A sum of squares for the cluster model in a field on a sawtooth ring of three triangles

Each site has a spin ½ with Pauli matrices X, Y, Z, and a string is a product of these. Enclose the lowest eigenvalue E₀ of
  (a) H = −4X₁Z₂Z₃Z₅Z₆ − 4Z₁X₂Z₃ − 4Z₁Z₂X₃Z₄Z₅ − 3Z₃X₄Z₅ − 4Z₁Z₃Z₄X₅Z₆ − 3Z₁Z₅X₆ − 3X₁ − 2X₂ − 3X₃ − 2X₄ − 3X₅ − 2X₆
  (b) H = −2X₁Z₂Z₃Z₅Z₆ − 3Z₁X₂Z₃ − 2Z₁Z₂X₃Z₄Z₅ − Z₃X₄Z₅ − 2Z₁Z₃Z₄X₅Z₆ − Z₁Z₅X₆ − 3Y₁ − 2Y₂ − 3Y₃ − 3Y₄ − Y₅ − 3Y₆

Bounds are rounded outwards (lower ones down, upper ones up). Unless stated otherwise, percentages come from the rounded numbers as printed.

(a) Giving each term its own lowest eigenvalue, E₀ ≥ −37. The aim is to write the energy as a constant plus squares A†A, whose means cannot be negative. H is unchanged by the site permutation (1 3)(4 6). Average the ground state over the group that this generates, and write ≃ between operators that then have equal means. Then H ≃ −8Z₁Z₂X₃Z₄Z₅ − 4Z₁X₂Z₃ − 6Z₁Z₅X₆ − 4Z₁Z₃Z₄X₅Z₆ − 6X₁ − 2X₂ − 4X₄ − 3X₅. In A†A, two strings with real coefficients leave a cross term only if they commute, and a relative factor i reverses that. Take
  A₁ = 2X₁Z₂Z₃Z₅Z₆ + 4Z₁Z₃Z₄X₅Z₆ − 2X₆ − iY₁Z₂X₃Z₄Z₅ − 4iZ₁Z₃Z₄X₅Y₆ − 4Y₁Z₂Z₄Y₅
    A₁†A₁ = 57 + 16Y₁Z₂Z₄Y₅ − 32Z₁Z₃Z₄X₅Z₆ − 8X₁Z₂Y₃Y₅Z₆ − 32X₆ − 32X₁Z₂Z₃Z₅Z₆ − 8X₃X₅ ≃ 57 + 16Y₁Z₂Z₄Y₅ − 32Z₁Z₃Z₄X₅Z₆ − 8Y₁Z₂X₃Z₄Y₅ − 32X₄ − 32Z₁Z₂X₃Z₄Z₅ − 8X₁X₅
  A₂ = 4Z₁Z₃Z₄X₅Z₆ − 2iZ₁Y₃Z₄X₅Z₆ + iX₁Z₂Y₃Z₅Z₆ − 4X₂Z₄X₅Z₆
    A₂†A₂ = 37 − 16X₃ + 8Y₁Z₂X₃Z₄Y₅ − 32Z₁X₂Z₃ − 4Y₁Z₂Z₄Y₅ ≃ 37 − 16X₁ + 8Y₁Z₂X₃Z₄Y₅ − 32Z₁X₂Z₃ − 4Y₁Z₂Z₄Y₅
  A₃ = 12 − 4X₁Z₂Z₃Z₅Z₆ − 6Z₃X₄Z₅ − 4X₃ − 3X₅
    A₃² = 221 − 96X₁Z₂Z₃Z₅Z₆ − 144Z₃X₄Z₅ − 96X₃ − 72X₅ + 48X₁Z₂X₄Z₆ + 24X₃X₅ ≃ 221 − 96Z₁Z₂X₃Z₄Z₅ − 144Z₁Z₅X₆ − 96X₁ − 72X₅ + 48X₁Z₂X₄Z₆ + 24X₁X₅
  A₄ = 4 − 2X₂ − Y₁Z₂Z₄Y₅ − 2Z₂X₃Z₄X₆
    A₄² = 25 − 16X₂ − 8Y₁Z₂Z₄Y₅ − 16Z₂X₃Z₄X₆ + 4Y₁X₃Y₅X₆ ≃ 25 − 16X₂ − 8Y₁Z₂Z₄Y₅ − 16X₁Z₂X₄Z₆ + 4X₁Y₃X₄Y₅
Let W = 3A₁†A₁ + 3A₂†A₂ + A₃² + 3A₄², and compare it with the energy term by term:
operator | coefficient in W | in 24H
Z₁Z₂X₃Z₄Z₅ | 3·(−32) − 96 = −192 | −192
Z₁X₂Z₃ | 3·(−32) = −96 | −96
Z₁Z₅X₆ | −144 | −144
Z₁Z₃Z₄X₅Z₆ | 3·(−32) = −96 | −96
X₁ | 3·(−16) − 96 = −144 | −144
X₂ | 3·(−16) = −48 | −48
X₄ | 3·(−32) = −96 | −96
X₅ | −72 | −72
Y₁Z₂Z₄Y₅ | 3·16 + 3·(−4) + 3·(−8) = 12 | 0
Y₁Z₂X₃Z₄Y₅ | 3·(−8) + 3·8 = 0 | 0
X₁X₅ | 3·(−8) + 24 = 0 | 0
X₁Z₂X₄Z₆ | 48 + 3·(−16) = 0 | 0
X₁Y₃X₄Y₅ | 3·4 = 12 | 0
1 | 3·57 + 3·37 + 221 + 3·25 = 578 | 0
So 24H ≃ W − 578 − 12Y₁Z₂Z₄Y₅ − 12X₁Y₃X₄Y₅. As ⟨W⟩ ≥ 0 and no string's mean exceeds 1 in size, E₀ ≥ (−578 − 12 − 12)/24 = −301/12 ≥ −25.0834.

For an upper bound, start from the state with Z₁X₂Z₃ = Z₃X₄Z₅ = Z₁Z₂X₃Z₄Z₅ = Z₁Z₅X₆ = Z₁Z₃Z₄X₅Z₆ = X₁Z₂Z₃Z₅Z₆ = 1. With c = cos θ and s = sin θ, U = exp(iθG/2) has U†PU = cP + i·sPG if P anticommutes with G. Apply U in turn for
  G = Z₃X₄Y₅, c₁ = 40/41, s₁ = −9/41
  G = Y₃X₄Z₅, c₂ = 40/41, s₂ = −9/41
  G = Z₁Z₃Z₄X₅Y₆, c₃ = 40/41, s₃ = −9/41
  G = Z₁Y₂X₃Z₄Z₅, c₄ = 24/25, s₄ = −7/25
Only products of the fixed strings have nonzero means in the starting state, so ⟨X₁Z₂Z₃Z₅Z₆⟩ = c₁c₂c₃c₄ = 61440/68921, ⟨Z₁X₂Z₃⟩ = c₂ = 40/41, ⟨Z₁Z₂X₃Z₄Z₅⟩ = c₁c₄ = 192/205, ⟨Z₃X₄Z₅⟩ = c₁c₂ = 1600/1681, ⟨Z₁Z₃Z₄X₅Z₆⟩ = c₂c₃ = 1600/1681, ⟨Z₁Z₅X₆⟩ = c₁ = 40/41, ⟨X₁⟩ = 0, ⟨X₂⟩ = −c₁s₄ = 56/205, ⟨X₃⟩ = −c₁s₂c₃ = 14400/68921, ⟨X₄⟩ = c₁c₂s₃s₄ = 4032/68921, ⟨X₅⟩ = −s₁c₂c₄ = 1728/8405, ⟨X₆⟩ = −c₂s₃ = 360/1681. This gives ⟨H⟩ = −4·(61440/68921) − 4·(40/41) − 4·(192/205) − 3·(1600/1681) − 4·(1600/1681) − 3·(40/41) − 2·(56/205) − 3·(14400/68921) − 2·(4032/68921) − 3·(1728/8405) − 2·(360/1681) ≤ −23.1393.

Hence −25.0834 ≤ E₀ ≤ −23.1393, a gap of 8.4% of the trial energy's depth below the spectrum's mean (at 0). Numerically (uncertified) E₀ ≈ −23.7456, so the lower bound has 69% of the slack. Of the unrounded lower bound's slack in the ground state, in shares rounded to add up, the squares in turn hold 32%, 13%, 32%, 17%, and the leftover terms 6%.

(b) Term by term, E₀ ≥ −26. Average as before. Then H ≃ −4Z₁Z₂X₃Z₄Z₅ − 3Z₁X₂Z₃ − 2Z₁Z₅X₆ − 2Z₁Z₃Z₄X₅Z₆ − 6Y₁ − 2Y₂ − 6Y₄ − Y₅. Take
  A₁ = Z₁Z₂X₃Z₄Z₅ + 3Z₃X₄Z₅ − 6Z₁Z₃Z₄X₅Z₆ − 5iZ₁Z₃Z₄X₅X₆
    A₁†A₁ = 71 + 6Z₁Z₂Y₃Y₄ − 12Z₂Y₃Y₅Z₆ − 36Z₁Y₄Y₅Z₆ − 60Y₆ ≃ 71 + 6Z₁Z₂Y₃Y₄ − 12Y₁Z₂Z₄Y₅ − 36Z₁Y₄Y₅Z₆ − 60Y₄
  A₂ = 10 − 3Z₁Z₂X₃Z₄Z₅ − 2Z₃X₄Z₅ − 2Z₁Z₃Z₄X₅Z₆ − 7Y₄ − Y₅ − 2iZ₁X₂X₃
    A₂†A₂ = 171 − 60Z₁Z₂X₃Z₄Z₅ − 40Z₃X₄Z₅ − 40Z₁Z₃Z₄X₅Z₆ − 140Y₄ − 20Y₅ + 12Z₁Z₂Y₃Y₄ + 12Z₂Y₃Y₅Z₆ − 12Y₂Z₄Z₅ + 8Z₁Y₄Y₅Z₆ − 8Z₁X₂Y₃X₄Z₅ − 8X₂Y₃Z₄X₅Z₆ + 14Y₄Y₅ ≃ 171 − 60Z₁Z₂X₃Z₄Z₅ − 40Z₁Z₅X₆ − 40Z₁Z₃Z₄X₅Z₆ − 140Y₄ − 20Y₅ + 12Z₁Z₂Y₃Y₄ + 12Y₁Z₂Z₄Y₅ − 12Y₂Z₄Z₅ + 8Z₁Y₄Y₅Z₆ − 8Z₁X₂Y₃X₄Z₅ − 8Y₁X₂Z₄X₅Z₆ + 14Y₄Y₅
  A₃ = 10 − 4Z₁X₂Z₃ − 8Y₃ + iX₃X₄Z₅ − 2iZ₁Z₂Z₃Z₄Z₅ + iZ₁X₃Z₄X₅Z₆
    A₃†A₃ = 186 − 80Z₁X₂Z₃ − 160Y₃ + 8Z₁X₂Y₃X₄Z₅ + 16Y₂Z₄Z₅ + 8X₂Y₃Z₄X₅Z₆ − 16Z₃X₄Z₅ − 32Z₁Z₂X₃Z₄Z₅ − 16Z₁Z₃Z₄X₅Z₆ + 4Z₁Z₂Y₃Y₄ + 2Z₁Y₄Y₅Z₆ + 4Z₂Y₃Y₅Z₆ ≃ 186 − 80Z₁X₂Z₃ − 160Y₁ + 8Z₁X₂Y₃X₄Z₅ + 16Y₂Z₄Z₅ + 8Y₁X₂Z₄X₅Z₆ − 16Z₁Z₅X₆ − 32Z₁Z₂X₃Z₄Z₅ − 16Z₁Z₃Z₄X₅Z₆ + 4Z₁Z₂Y₃Y₄ + 2Z₁Y₄Y₅Z₆ + 4Y₁Z₂Z₄Y₅
  A₄ = 2 − 9Z₁Z₂X₃Z₄Z₅ + 3Z₃X₄Z₅ + 2Z₁Z₃Z₄X₅Z₆ − 8iZ₁X₂X₃Z₄Z₅
    A₄†A₄ = 162 − 36Z₁Z₂X₃Z₄Z₅ + 12Z₃X₄Z₅ + 8Z₁Z₃Z₄X₅Z₆ − 54Z₁Z₂Y₃Y₄ − 36Z₂Y₃Y₅Z₆ − 144Y₂ + 12Z₁Y₄Y₅Z₆ ≃ 162 − 36Z₁Z₂X₃Z₄Z₅ + 12Z₁Z₅X₆ + 8Z₁Z₃Z₄X₅Z₆ − 54Z₁Z₂Y₃Y₄ − 36Y₁Z₂Z₄Y₅ − 144Y₂ + 12Z₁Y₄Y₅Z₆
Let W = A₁†A₁ + 3A₂†A₂ + 3A₃†A₃ + A₄†A₄:
operator | in W | in 80H
Z₁Z₂X₃Z₄Z₅ | 3·(−60) + 3·(−32) − 36 = −312 | −320
Z₁X₂Z₃ | 3·(−80) = −240 | −240
Z₁Z₅X₆ | 3·(−40) + 3·(−16) + 12 = −156 | −160
Z₁Z₃Z₄X₅Z₆ | 3·(−40) + 3·(−16) + 8 = −160 | −160
Y₁ | 3·(−160) = −480 | −480
Y₂ | −144 | −160
Y₄ | −60 + 3·(−140) = −480 | −480
Y₅ | 3·(−20) = −60 | −80
Z₁Z₂Y₃Y₄ | 6 + 3·12 + 3·4 − 54 = 0 | 0
Y₁Z₂Z₄Y₅ | −12 + 3·12 + 3·4 − 36 = 0 | 0
Z₁Y₄Y₅Z₆ | −36 + 3·8 + 3·2 + 12 = 6 | 0
Y₂Z₄Z₅ | 3·(−12) + 3·16 = 12 | 0
Z₁X₂Y₃X₄Z₅ | 3·(−8) + 3·8 = 0 | 0
Y₁X₂Z₄X₅Z₆ | 3·(−8) + 3·8 = 0 | 0
Y₄Y₅ | 3·14 = 42 | 0
1 | 71 + 3·171 + 3·186 + 162 = 1304 | 0
So 80H ≃ W − 1304 − 8Z₁Z₂X₃Z₄Z₅ − 4Z₁Z₅X₆ − 16Y₂ − 20Y₅ − 6Z₁Y₄Y₅Z₆ − 12Y₂Z₄Z₅ − 42Y₄Y₅. Thus E₀ ≥ (−1304 − 8 − 4 − 16 − 20 − 6 − 12 − 42)/80 = −17.65.

For an upper bound, start from the state with Y₁ = Y₂ = Y₃ = Y₄ = Y₅ = Y₆ = 1. Apply U in turn for
  G = Z₁Z₂Z₃, c₁ = 12/13, s₁ = 5/13
  G = X₁Z₂Z₃Z₅X₆, c₂ = 40/41, s₂ = −9/41
  G = Z₁Z₂X₃X₄Z₅, c₃ = 40/41, s₃ = −9/41
Then ⟨X₁Z₂Z₃Z₅Z₆⟩ = −s₂ = 9/41, ⟨Z₁X₂Z₃⟩ = s₁ = 5/13, ⟨Z₁Z₂X₃Z₄Z₅⟩ = −s₃ = 9/41, ⟨Z₃X₄Z₅⟩ = ⟨Z₁Z₃Z₄X₅Z₆⟩ = ⟨Z₁Z₅X₆⟩ = 0, ⟨Y₁⟩ = ⟨Y₂⟩ = ⟨Y₃⟩ = c₁c₂c₃ = 19200/21853, ⟨Y₄⟩ = c₃ = 40/41, ⟨Y₅⟩ = c₂c₃ = 1600/1681, ⟨Y₆⟩ = c₂ = 40/41. This gives ⟨H⟩ = −2·(9/41) − 3·(5/13) − 2·(9/41) − 3·(19200/21853) − 2·(19200/21853) − 3·(19200/21853) − 3·(40/41) − 1600/1681 − 3·(40/41) ≤ −15.8661.

Hence −17.65 ≤ E₀ ≤ −15.8661, a gap of 11% of the trial energy's depth below the spectrum's mean (at 0). Numerically E₀ ≈ −16.3414, so the lower bound has 73% of the slack. The squares hold 10%, 22%, 16%, 21%, and the leftover terms 31%.